Ground-state phase diagram of the 4-state Potts model on the hexagonal lattice of chains

The infinite hexagonal lattice of chains consists of the integer points (x, y, z), with metric R² = 3x² + 3xy + 3y² + 2z². Each site has one of 4 colours s, and H = Σ J δ(sᵢ, sⱼ), counting each pair once, with couplings labelled by symmetry class.

class | R² | example | pairs per site
1 | 2 | (0,0,0) to (0,0,1) | 1
2 | 3 | (0,0,0) to (1,0,0) | 3
5 | 9 | (0,0,0) to (1,1,0) | 3

Bound the ground-state energy per site, E₀, for all real J₁, J₂ and J₅.

With spatial averages P = ⟨δ(sᵢ, sⱼ)⟩, the energy per site is E = J₁P₁ + 3J₂P₂ + 3J₅P₅. An inequality that holds in every state of a small cluster can be averaged over all the cluster's symmetry images. That makes it a linear constraint on these moments in any configuration, periodic or not. Below, a, b, c, … are the values on a cluster's sites, in order, and brackets give the classes of their pairs.

On the triangle a (0,0,0), b (1,0,0), c (1,1,0) [ab, bc in class 2; ac in 5], weights 1, −1, 1 give ⟨Σ N²⟩ = 3 − 4P₂ + 2P₅ ≥ 1, or L₁ = 1 − 2P₂ + P₅ ≥ 0. Here N is the total weight of the sites of one colour, and 4 integers with a given sum have the least Σ N² when as equal as possible.
On the centred triangle a (1,−1,0), b (−1,0,0), c (0,0,0), d (0,1,0) [ac, bc, cd in 2; ab, ad, bd in 5], weights 1, 1, −1, 1 give ⟨Σ N²⟩ = 4 − 6P₂ + 6P₅ ≥ 1+1, or L₂ = 1 − 3P₂ + 3P₅ ≥ 0.

These, with the obvious P₁ ≥ 0, 1 − P₁ ≥ 0, P₂ ≥ 0, P₅ ≥ 0 and 1 − P₅ ≥ 0, enclose a polytope with 10 vertices. As E is linear, its least value at a vertex bounds E₀ from below.

vertex | k with Lₖ = 0 | P₁ | P₂ | P₅ | E
I | 1 | 1 | 1 | 1 | J₁ + 3J₂ + 3J₅
II | 1 | 0 | 1 | 1 | 3J₂ + 3J₅
III | 2 | 1 | 1/3 | 0 | J₁ + J₂
IV | – | 1 | 0 | 1 | J₁ + 3J₅
V | 2 | 0 | 1/3 | 0 | J₂
VI | – | 0 | 0 | 1 | 3J₅
VII | 1, 2 | 1 | 2/3 | 1/3 | J₁ + 2J₂ + J₅
VIII | – | 1 | 0 | 0 | J₁
IX | 1, 2 | 0 | 2/3 | 1/3 | 2J₂ + J₅
X | – | 0 | 0 | 0 | 0

Periodic structures realize these:
I: colour 1 everywhere.
II: colour 1 where z ≡ 0 mod 2; otherwise colour 2 (2-site cell).
III: colour 1 where y ≡ 0 mod 3; colour 2 for 1; otherwise colour 3 (3-site cell).
IV: colour 1 where x − y ≡ 0 mod 3; colour 2 for 2; otherwise colour 3 (3-site cell).
V: colour 1 where y − z ≡ 0 mod 3; colour 2 for 1; otherwise colour 3 (3-site cell).
VI: colour 1 where x − y − z ≡ 0 mod 3; colour 2 for 2; otherwise colour 3 (3-site cell).
VII: colour 1 where y ≡ 0, 1 mod 4; otherwise colour 2 (4-site cell).
VIII: colour 1 at (0,0,0); colour 2 at (1,0,0); colour 3 at (1,1,0); otherwise colour 4, with periods (0,0,1), (2,0,0), (0,2,0) (4-site cell).
IX: colour 1 where y + 2z ≡ 0, 1 mod 4; otherwise colour 2 (4-site cell).
X: colour 1 at (0,0,0); colour 2 at (0,1,0); colour 3 at (0,0,1); otherwise colour 4, with periods (1,0,1), (1,0,−1), (−1,2,1) (4-site cell).

As all 10 are realized, the bound is always exact. A realized vertex is a ground state wherever no adjacent vertex (in brackets) is lower, for example:
IV: J₂ ≥ 0 (I), J₁ ≤ 0 (VI), J₅ ≤ 0 (VIII).
V: J₁ ≥ 0 (III), J₂ + J₅ ≥ 0 (IX), J₂ ≤ 0 (X).
VI: J₂ ≥ 0 (II), J₁ ≥ 0 (IV), J₅ ≤ 0 (X).
VII: J₂ + 2J₅ ≥ 0 (I), J₂ + J₅ ≤ 0 (III), J₁ ≤ 0 (IX).
VIII: J₂ ≥ 0 (III), J₅ ≥ 0 (IV), J₁ ≤ 0 (X).
IX: J₂ + 2J₅ ≥ 0 (II), J₂ + J₅ ≤ 0 (V), J₁ ≥ 0 (VII).
X: J₂ ≥ 0 (V), J₅ ≥ 0 (VI), J₁ ≥ 0 (VIII).

The last table starts from the box in which each moment has its own range, and admits the Lₖ by cluster size. It counts the region's vertices and those that a structure realizes. The searches whose results were kept took under 0.01 s, with candidate clusters and inequalities already listed.

inequalities | vertices | realized | relative volume
none | 8 | 6 | 1.38
up to 3 sites | 8 | 6 | 1.04
up to 4 sites | 10 | 10 | 1.00